Seven pairs in 14 uncorrelated levels, with two bands

A grain has 14 twofold levels at ε₁, …, ε₁₄ = 0, 1.9, 2, 2.4, 3.3, 3.7, 5.8, 6.5, 7.2, 8.2, 9, 9.6, 11.9, 13. With b_i† creating a pair in level i and n_i = b_i†b_i = 0 or 1, H = Σ 2ε_i n_i − Σ G_ij b_i†b_j, where G_ij = 0.5 among odd levels, 0.25 among even ones and −0.3 between the two. Bound the lowest energy E of 14 electrons that are all paired (3,432 states).

Bounds are rounded outwards (lower ones down, upper ones up). Gaps come from the printed numbers.

The best single filling of seven levels gives E ≤ 38.2 − 2.75 = 35.45. Second-order perturbation theory lowers that by 0.5²/2.8 + 0.3²/1.65 + 0.5²/6.4 + 0.5²/7.8 + … (49 terms) ≈ 0.619, to 34.831, which the bounds below show to be over E. ⟨H⟩ is linear in the positive matrix P_ij = ⟨b_i†b_j⟩ of trace 7, and a single pair's energies are ≥ −0.88, 2.86, 3.81, 4.62, …, so E ≥ 7·(−0.88) = −6.16. Yang's cap of 7·8/14 = 4 on P's eigenvalues gives E ≥ 4·(−0.88) + 3·2.86 ≥ 5.06.

Projected BCS gives E ≤ 34.377 and diagonalization gives E ≤ 34.318, a gain of 1.132 on the single filling, and gaps are shares of that. Minimizing ⟨H⟩ under more and more conditions that every state obeys (⪰ 0 marks a Gram matrix) gives lower bounds:
(1) P ⪰ 0, ⟨n_i⟩ ≤ 1 and Σ⟨n_i⟩ = 7 (105 moments, 40 ms): E ≥ 15.534, gap 1659%. This optimum has |P(1,2)| = 1.00, above √((1 − ⟨n₁⟩)(1 − ⟨n₂⟩)) = √((1 − 1.00)(1 − 1.00)), which (2) forbids.
(2) Holes, ⟨b_i b_j†⟩ ⪰ 0 (105 moments, 40 ms): E ≥ 34.170, gap 13%.
(3) Positive density matrices for all 91 sets of two levels (196 moments, 0.3 s): E ≥ 34.170, no gain to these digits.
(4) ⟨n_i n_j⟩ ⪰ 0 and Σ_j ⟨n_i n_j⟩ = 7⟨n_i⟩ (196 moments, 0.3 s): E ≥ 34.262, gap 4.9%.
(5) The 28 matrices ⟨m b_i†b_j + (1 − m) b_j b_i†⟩ ⪰ 0, with m = n_k or 1 − n_k and i, j ≠ k (196 moments, 0.4 s): E ≥ 34.262, no gain to these digits.
(6) Both halves of (5) separately, with Σ_(k≠i,j) ⟨n_k b_i†b_j⟩ = 6 P_ij for i ≠ j (1,288 moments, 2 s): E ≥ 34.274, gap 3.9%.
At (5), dropping (2) gives 34.229, (3) gives 34.170 and (4) gives 34.208.

Some of the moments at some of these optima (uncertified), beside the trial states':
optimum | (1) | (2) | (4) | (6) | projected BCS | diagonalization
⟨n₁⟩ | 1.00 | 0.98 | 0.99 | 0.99 | 0.99 | 0.99
⟨n₄⟩ | 1.00 | 0.98 | 0.99 | 0.99 | 0.99 | 0.99
⟨n₅⟩ | 1.00 | 0.94 | 0.96 | 0.96 | 0.97 | 0.97
⟨n₆⟩ | 1.00 | 0.95 | 0.97 | 0.97 | 0.98 | 0.98
⟨n₇⟩ | 0.45 | 0.74 | 0.78 | 0.79 | 0.81 | 0.79
⟨n₈⟩ | 0.13 | 0.18 | 0.14 | 0.13 | 0.10 | 0.12
⟨n₉⟩ | 0.19 | 0.15 | 0.11 | 0.11 | 0.10 | 0.11
⟨n₁₀⟩ | 0.06 | 0.03 | 0.03 | 0.03 | 0.02 | 0.03
⟨n₁₁⟩ | 0.09 | 0.05 | 0.04 | 0.04 | 0.03 | 0.03
⟨n₁₄⟩ | 0.01 | 0.01 | 0.005 | 0.005 | 0.004 | 0.004
P(7,1) | 0.67 | 0.06 | 0.04 | 0.04 | 0.04 | 0.04
P(7,6) | −0.67 | −0.10 | −0.07 | −0.07 | −0.06 | −0.06
P(7,8) | −0.24 | −0.33 | −0.30 | −0.28 | −0.23 | −0.27
P(7,9) | 0.29 | 0.30 | 0.25 | 0.25 | 0.23 | 0.24
P(7,14) | −0.08 | −0.05 | −0.04 | −0.04 | −0.05 | −0.04
P's top eigenvalue | 7.00 | 1.59 | 1.40 | 1.40 | 1.34 | 1.36

So E is 34.274 to 34.318, with the lower bound from step (6), whose own certificate isn't printed. Other sectors are bounded by separate runs of step (6) and of the trial states. With levels 7 and 8 blocked by single electrons (energy 5.8 + 6.5) and six pairs in the rest, the total is 36.206 to 36.212. Breaking that pair changes the energy by 1.888 to 1.938, against 0.7 without interaction. With levels 6 and 8 blocked by single electrons (energy 3.7 + 6.5) and six pairs in the rest, the total is 37.775 to 37.789. Breaking that pair changes the energy by 3.457 to 3.515, against 2.8 without interaction.